A moment bootstrap for the pair-hopping model on the square-octagon lattice at n = 1/2

Spin-½ electrons move on an infinite two-dimensional lattice with sites A, B, C and D in each cell. Each cell's bonds, with the far end's cell offset in brackets, are of two types:
  α (in squares): A–B, A–D, B–C, C–D, with t = 1, W = 1
  β (between squares): A–C(1,0), B–D(0,1), with t = 0.5, W = 0.25
Each site has three bonds.

  H = Σ_bonds [−t T_ij − W P_ij] + Σ_sites U d_i,

with T_ij = Σ_σ (c†_iσ c_jσ + h.c.), n_i = n_i↑ + n_i↓, d_i = n_i↑ n_i↓ and P_ij = c†_i↑ c†_i↓ c_j↓ c_j↑ + h.c. Here U = −2. There are n = 1/2 electrons per site, or 2 per cell, and e is the ground-state energy per site. Which families of operators raise the lower bound on e most?

Bounds on e are rounded outwards (lower ones down, upper ones up). Gaps and percentages come from the rounded bounds.

For any operators O_a, the matrix ⟨O_a† O_b⟩ is positive semidefinite. The expectation values (moments) of a ground state averaged over the symmetries of H obey this. So the least energy of all symmetric moments that do, and that have the given density, is a lower bound, which a sum of squares certifies. Sites are named by position, so B10 is site B of cell (1,0). The equation of motion
  [c↑(A00), H] = −2 n↓(A00) c↑(A00) − [c↑(B00) + c↑(D00)] − 0.5 c↑(C10) − c†↓(A00) [c↓(B00) c↑(B00) + c↓(D00) c↑(D00)] − 0.25 c†↓(A00) c↓(C10) c↑(C10)
suggests which O to try.

Positive density matrices on single bonds, kept throughout, give e ≥ −1.88946. At that optimum the amplitudes g = ⟨c†_i↑ c_j↑⟩ around a site have Σg² = 3 × 0.230² ≈ 0.159, within Pauli's limit ⟨n↑⟩(1 − ⟨n↑⟩) = 0.250 × 0.750 ≈ 0.188. Operators are taken from windows: those of radius 0 to 2, counted in bonds, around the sites A00 B00 C00 hold 3, 7 and 14 sites. Taking as O every c_i and c†_i in the largest window gives −1.84571. That optimum has Σg² = 3 × 0.198² ≈ 0.118. The site is empty, spin up, spin down or doubly occupied with probabilities 0.701, 0.049, 0.049 and 0.201, for which Cauchy–Schwarz allows 0.049(√0.701 + √0.201)² ≈ 0.081, so no state has these moments. Adding b_iσ = (2n_i,−σ − 1)c_iσ gives −1.55062. With windows of radius 0, 1 and 2 this bound is −1.81990, −1.56745 and −1.55062.

Upper bounds come from trial states. Uncorrelated sites, filled at random so as to minimize just the on-site terms, have energy −0.5. A BCS state (on-site pair amplitudes up to 0.30) gives e ≤ −1.34693. Separate strips holding 11/12 of the bonds, in matrix-product states of bond dimension 120, give e ≤ −1.46944. A gap is the distance from a lower bound to −1.46944, relative to the energy −0.5 + 1.46944 = 0.96944 gained over the uncorrelated sites.

Each round now tries every remaining family and keeps the best. One-site operators fill the window of radius 2, and the others that of radius 1, which has 7 bonds. Here a pair i, j is a bond; a triple i, j, k is any three connected sites; l is two bonds from i; ñ_i = n_i − 1; S is the spin. Adjoints and all spin components are included. The 3-site ρ is the density matrix of the sites A00 B00 C00 and A00 B00 D01. A ground state also has ⟨[H, O]⟩ = 0, which is tried for number-conserving O of low degree whose equation needs no new moments. Trials above a size limit were skipped. Each entry is the rise of the rounded lower bound, in percent of the distance 0.08118 from −1.55062 to the upper bound, and 0 stands for anything under 0.05.
family | new moments at first | round 1 | round 2 | round 3 | round 4 | round 5 | round 6
{n_i, n_i², S_i, c†_i c_j} | 129 | 0 | 0.4 | 5.8 | 0.5 | 0 | 0.3
{c_i c_i, c_i c_j} | 41 | 0 | 8.1 | 9.8 | 0.5 | 0.1 | 0
ñ_i c_j | 76 | 9.9 | 8.6 | 14.3 | kept | kept | kept
S_i c_j | 87 | 5.7 | 7.6 | 6.9 | 5.1 | kept | kept
c†_i c_j c_j | 75 | 34.6 | kept | kept | kept | kept | kept
S_i S_j | 15 | 0 | 0 | 0 | 0 | 0 | 0
S_i b_j | 87 | 6.3 | 3.5 | 3.0 | 1.4 | 0.9 | not tried
c†_i c_j c_k | 451 | 8.2 | 13.6 | kept | kept | kept | kept
ñ_i ñ_j c_k | 325 | 0 | 0.6 | 7.8 | 3.1 | 1.8 | kept
c_i c_l | 21 | 0 | 0 | 4.0 | 0 | 0 | 0
3-site ρ | 121 | 8.4 | 11.2 | 14.2 | 2.4 | 1.5 | 1.9
⟨[H, O]⟩ = 0 | 0 | no equations | 0 | 0.2 | 0.2 | 0.1 | 0.1
Once c†_i c_j c_j is in, the gain from {c_i c_i, c_i c_j} grows from 0% to 8.1%. Once c†_i c_j c_k is in, the gain from ñ_i ñ_j c_k grows from 0.6% to 7.8%. Most of what 3-site ρ offered in round 3 is also supplied by ñ_i c_j. Most of what {c_i c_i, c_i c_j} offered in round 3 is also supplied by ñ_i c_j.

In the ladder each row adds to those above it. The last columns are some uncertified means at one optimum. Sums and limits use their unrounded values.
added | moments | largest matrix | seconds for this solve alone | lower bound | gap | d_i | T_ij on α | P_ij on α | T_ij on β | S_i·S_j on β | Σg² | its Cauchy–Schwarz limit
bonds only | 18 | 4 | <0.1 | −1.88946 | 43% | 0.174 | 0.920 | 0.348 | 0.920 | −0.114 | 0.159 | 0.117
c_i | 33 | 14 | <0.1 | −1.84571 | 39% | 0.201 | 0.792 | 0.403 | 0.792 | −0.073 | 0.118 | 0.081
b_i | 69 | 28 | <0.1 | −1.55062 | 8.4% | 0.167 | 0.749 | 0.334 | 0.370 | −0.033 | 0.079 | 0.125
c†_i c_j c_j | 144 | 42 | <0.1 | −1.52250 | 5.5% | 0.171 | 0.719 | 0.340 | 0.365 | −0.014 | 0.073 | 0.120
c†_i c_j c_k | 651 | 102 | 2 | −1.51148 | 4.3% | 0.169 | 0.726 | 0.334 | 0.342 | −0.013 | 0.073 | 0.122
ñ_i c_j | 764 | 116 | 3 | −1.49984 | 3.1% | 0.167 | 0.743 | 0.325 | 0.310 | −0.014 | 0.075 | 0.125
S_i c_j | 909 | 130 | 5 | −1.49573 | 2.7% | 0.166 | 0.749 | 0.323 | 0.291 | −0.009 | 0.075 | 0.126
ñ_i ñ_j c_k | 1488 | 160 | 10 | −1.49423 | 2.6% | 0.165 | 0.754 | 0.320 | 0.289 | −0.008 | 0.076 | 0.127
3-site ρ | 1500 | 160 | 12 | −1.49269 | 2.4% | 0.164 | 0.758 | 0.319 | 0.284 | −0.008 | 0.077 | 0.128
all the others at once | 1895 | 174 | 12 | −1.49213 | 2.3% | 0.163 | 0.763 | 0.317 | 0.284 | −0.008 | 0.078 | 0.129
A spin with three neighbours has Σ_j S_i·S_j ≥ −1.25. In the row 'c_i', a site holds a spin with probability 0.098, which allows −0.123, yet the sum is −0.219. The later rows respect this to 0.01.

From the bound −1.49269 after round 6, leaving out c†_i c_j c_j costs 0.01710; c_i costs 0.00957; c†_i c_j c_k costs 0.00516; b_i costs 0.00269; S_i c_j costs 0.00243; ñ_i ñ_j c_k costs 0.00181; 3-site ρ costs 0.00154; ñ_i c_j costs 0.00148.

The gap 0.02269 of the best bound splits among the terms of H by the difference of their uncertified means:
term | coefficient per site | mean in the bound | in the best trial state | part of the gap
d_i | −2 | 0.1633 | 0.1640 | −0.001
T_ij on α bonds | −1 | 0.7628 | 0.7799 | −0.017
P_ij on α bonds | −1 | 0.3166 | 0.3244 | −0.008
T_ij on β bonds | −0.25 | 0.2836 | 0.1340 | 0.037
P_ij on β bonds | −0.125 | 0.1229 | 0.0289 | 0.012

Result: −1.49213 ≤ e ≤ −1.46944, a gap of 2.3%. The best mean-field energy found, −1.34693, is too high by 0.12251 to 0.14520.